Slowest relaxation of a stirred mixture of 3 species

N particles react by
2A ⇌ A + B, k = 2 forward, 4 back
2A ⇌ A + C, k = 3 forward, 2 back
at rates k·nn′/N, or k·n(n − 1)/N for like reactants. Bound the master equation's least nonzero decay rate Δ, over all compositions, as N → ∞.

All bounds are rounded outwards (lower ones down, upper ones up). The percentage width comes from the printed bounds.

Write dp/dt = −Hp/N. Detailed balance holds at A:B:C = 2:1:3, so H is similar to a sum of positive terms hᵢⱼ, one for each pair of particles. Two particles: H = [[10,−4,−2], [−4,4,0], [−6,0,2]] on AA,AB,AC; and H = 0 on any other pair. So a pair term has norm at most 12.899.

Upper bounds. The fractions obey a′ = −5a² + 4ab + 2ac, b′ = 2a² − 4ab, c′ = 3a² − 2ac. Near an equilibrium, linear observables are eigenfunctions up to an error of order 1/√N, so each nonzero eigenvalue x of the linearized dynamics is at least Δ. Among the species present, its matrix is minus the Jacobian. For absent species it is instead minus the rate matrix of one such particle in that background, which counts as lost when a reaction leaves two of them. A search for equilibria with low x gave these examples. By composition A:B:C,
0:1:0 has [[4,0,0], [0,0,0], [0,0,0]], x²(x − 4) = 0, so Δ ≤ 4.
0:0:1 has [[2,0,0], [0,0,0], [0,0,0]], x²(x − 2) = 0, so Δ ≤ 2.
0:1:18 has [[40,0,0], [0,0,0], [0,0,0]]/19, x²(19x − 40) = 0, so Δ ≤ 40/19.
2:1:3 has [[5,−4,−2], [−2,4,0], [−3,0,2]]/3, x(x − 1)(3x − 8) = 0, so Δ ≤ 1.

Lower bounds. H² sums products of pair terms that coincide (≥ 0), share one particle (T) or are disjoint (R ≥ 0). If T + tR ≥ κH for n particles and some fixed t, averaging over the n-subsets of N particles gives T + tR(n − 3)/(N − 3) ≥ κH(N − 2)/(n − 2). For large N the left side is at most H², so Δ ≥ κ/(n − 2). For n = 3, κ is the least generalized eigenvalue away from the zero mode. On the class of connected states on which H acts:
AAA,AAB,AAC,ABB,ABC,ACC: H = [[30,−8,−4,0,0,0], [−12,18,0,−8,−2,0], [−18,0,14,0,−4,−4], [0,−4,0,8,0,0], [0,−6,−4,0,6,0], [0,0,−6,0,0,4]], T = [[684,−272,−128,64,32,16], [−408,272,40,−96,−24,0], [−576,120,148,0,−24,−24], [48,−48,0,32,0,0], [144,−72,−24,0,16,0], [108,0,−36,0,0,8]], 11κ⁵ − 416κ⁴ + 3820κ³ − 9232κ² + 3232κ − 128 = 0, κ = 0.04538
So Δ ≥ 0.0453.

Lower bounds on Δ as n grows. Knabe's version uses only the n-particle gap ε and the pair term's norm, and the other columns are κ/(n − 2):
n | largest matrix | gap ε of H ≥ | Knabe (ε − 12.899)/(n − 2) | t = 0 | t = 1 | t = 100 | seconds
3 | 6 | 3.578 | none | 0.0453 | 0.0453 | 0.0453 | 0.01
4 | 10 | 4.1 | none | 0.0635 | 0.0999 | 0.286 | 0.01
5 | 15 | 4.667 | none | 0.0786 | 0.150 | 0.478 | 0.02
7 | 28 | 5.93 | none | 0.101 | 0.244 | 0.749 | 0.02
10 | 55 | 8.14 | none | 0.125 | 0.374 | 0.928 | 0.02
15 | 120 | 12.52 | none | 0.150 | 0.563 | 0.988 | 0.07
25 | 325 | 22.55 | 0.419 | 0.174 | 0.801 | 0.9973 | 0.7

So 0.9973 ≤ Δ ≤ 1, a width of 0.27% of the upper bound. A worst state (uncertified) at n = 25, t = 100 has mean composition 32:18:50%, against 33:17:50% for the best equilibrium above.